A four-state model of the kinetic energy of HAlF, bounded by hand

HAlF lies in the yz plane, with z pointing from Al to F and H on the +y side. It has Al–H = 1.61 Å, Al–F = 1.67 Å and ∠HAlF = 116°. Take the Coulomb Hamiltonian Ĥ of 9 electrons (14 more are frozen) in 8 orbitals: 7a′² 8a′² 2a″² 9a′² 10a′¹ of Hartree–Fock (ROHF) in cc-pVDZ, and the 3 virtual combinations closest to the STO-3G space. A is the kinetic energy, ½Σp² over the 9 active electrons (in Eh).

Keep only the ROHF determinant Φ and the normalized parts 9a′² → 12a′² of ĤΦ, 2a″ → 3a″ of AΦ and 7a′ 2a″ → 3a″ 11a′ of ĤΦ. In that order, rounding defines a finite model. With rows separated by semicolons, the energy above Φ's, in 0.01 Eh, is
H = [0, 7, 0, 6; 7, 141, 0, 0; 0, 0, 55, −17; 6, 0, −17, 169],
and A = 20.247 + 0.1B, with
B = [0, 0, 9, 0; 0, 24, 0, 0; 9, 0, −13, 9; 0, 0, 9, −17].
Enclose ⟨B⟩ in the lowest eigenvector ψ of H, whose eigenvalue is E₀. Bounds are rounded outwards.

The bounds on s² and 2sΔ, and the second proof's energy U, are rounded up before they are used. Widths and the percentage come from the printed numbers.

Without its first row and column, H has Gershgorin discs that start at 141, 55 − 17 = 38 and 169 − 17 = 152. By interlacing, its second eigenvalue is at least β = 38. The discs of B give −31 ≤ B ≤ 24. A trial vector with mean energy U and variance σ² is within an angle of ψ whose sine s obeys s² ≤ σ²/(σ² + (β − U)²). If B has mean b and variance Δ² in it, splitting ψ along and across it gives b − 2sΔ − s²(b + 31) ≤ ⟨B⟩ ≤ b + 2sΔ + s²(24 − b).

Φ itself has U = b = 0, σ² = 7² + 6² = 85 and Δ² = 9² = 81. So s² ≤ 85/(85 + 38²) ≈ 0.0556, 2sΔ ≤ 4.25, and ⟨B⟩ lies in [−6, 6].

First-order perturbation theory gives (1, −7/141, 0/55, −6/169), and 20 times that rounds to v = (20, −1, 0, −1). Then v·v = 402, Hv = (−13, −1, 17, −49) and Bv = (0, −24, 171, 17), so U = −210/402 ≈ −0.52239, σ² = 2860/402 − U² ≈ 6.8415, b = 7/402 ≈ 0.017 and Δ² = 30106/402 − b² ≈ 74.89. So s² ≤ 6.8415/(6.8415 + 38.522²) ≈ 0.00459, 2sΔ ≤ 1.18, and ⟨B⟩ lies in [−1.4, 1.4].

Correcting each entry but the first by its residual over H_ii − U gives (20, −1 + 1.5/141.5, −17/55.5, −1 + 49.5/169.5), and 5 times that rounds to v = (100, −5, −2, −4). Then v·v = 10045, Hv = (−59, −5, −42, −42) and Bv = (−18, −120, 890, 50), so U = −5623/10045 ≈ −0.559781, σ² = 7034/10045 − U² ≈ 0.38689, b = −3180/10045 ≈ −0.317 and Δ² = 809324/10045 − b² ≈ 80.47. So s² ≤ 0.38689/(0.38689 + 38.56²) ≈ 0.000261, 2sΔ ≤ 0.290, and ⟨B⟩ lies in [−0.62, −0.02].

A second proof needs no gap. If H + λB − L is positive, its mean in ψ gives λ⟨B⟩ ≥ L − E₀ ≥ L − U, with U = −0.5597 from the last v. Each L is just under the lowest eigenvalue of H + λB, found numerically, at the best of 12 round λ of each sign. For λ = 0.05 and L = −0.5769 that matrix is [0.5769, 7, 0.45, 6; 7, 142.7769, 0, 0; 0.45, 0, 54.9269, −16.55; 6, 0, −16.55, 168.7269]. Eliminating from the last row up, exactly but shown rounded, leaves [0.36354, 7, 1.03853; 7, 142.7769, 0; 1.03853, 0, 53.30355], then [0.3433, 7; 7, 142.7769], and finally 0.3433 − 7²/142.7769 ≈ 0.0001. All pivots are positive, so ⟨B⟩ ≥ (−0.5769 + 0.5597)/0.05 = −0.344.

For λ = −0.05 and L = −0.5609 that matrix is [0.5609, 7, −0.45, 6; 7, 140.3609, 0, 0; −0.45, 0, 56.2109, −17.45; 6, 0, −17.45, 170.4109]. Eliminating from the last row up, exactly but shown rounded, leaves [0.34965, 7, 0.1644; 7, 140.3609, 0; 0.1644, 0, 54.42403], then [0.34915, 7; 7, 140.3609], and finally 0.34915 − 7²/140.3609 ≈ 5×10⁻⁵. All pivots are positive, so ⟨B⟩ ≤ (−0.5609 + 0.5597)/(−0.05) = 0.024.

The second proof's interval is 1.6 times narrower than the first proof's best. Together they put ⟨B⟩ in [−0.344, −0.02], and this model's ⟨A⟩ in [20.2126, 20.245] Eh. Diagonalization (uncertified) gives E₀ = −0.5652, a second eigenvalue of 52.5 against β = 38, and ⟨B⟩ = −0.159, of whose size the width is 204%. With all ²A′ states of these orbitals, ⟨A⟩ would be 20.19; the bounds cover neither the truncation nor the rounding.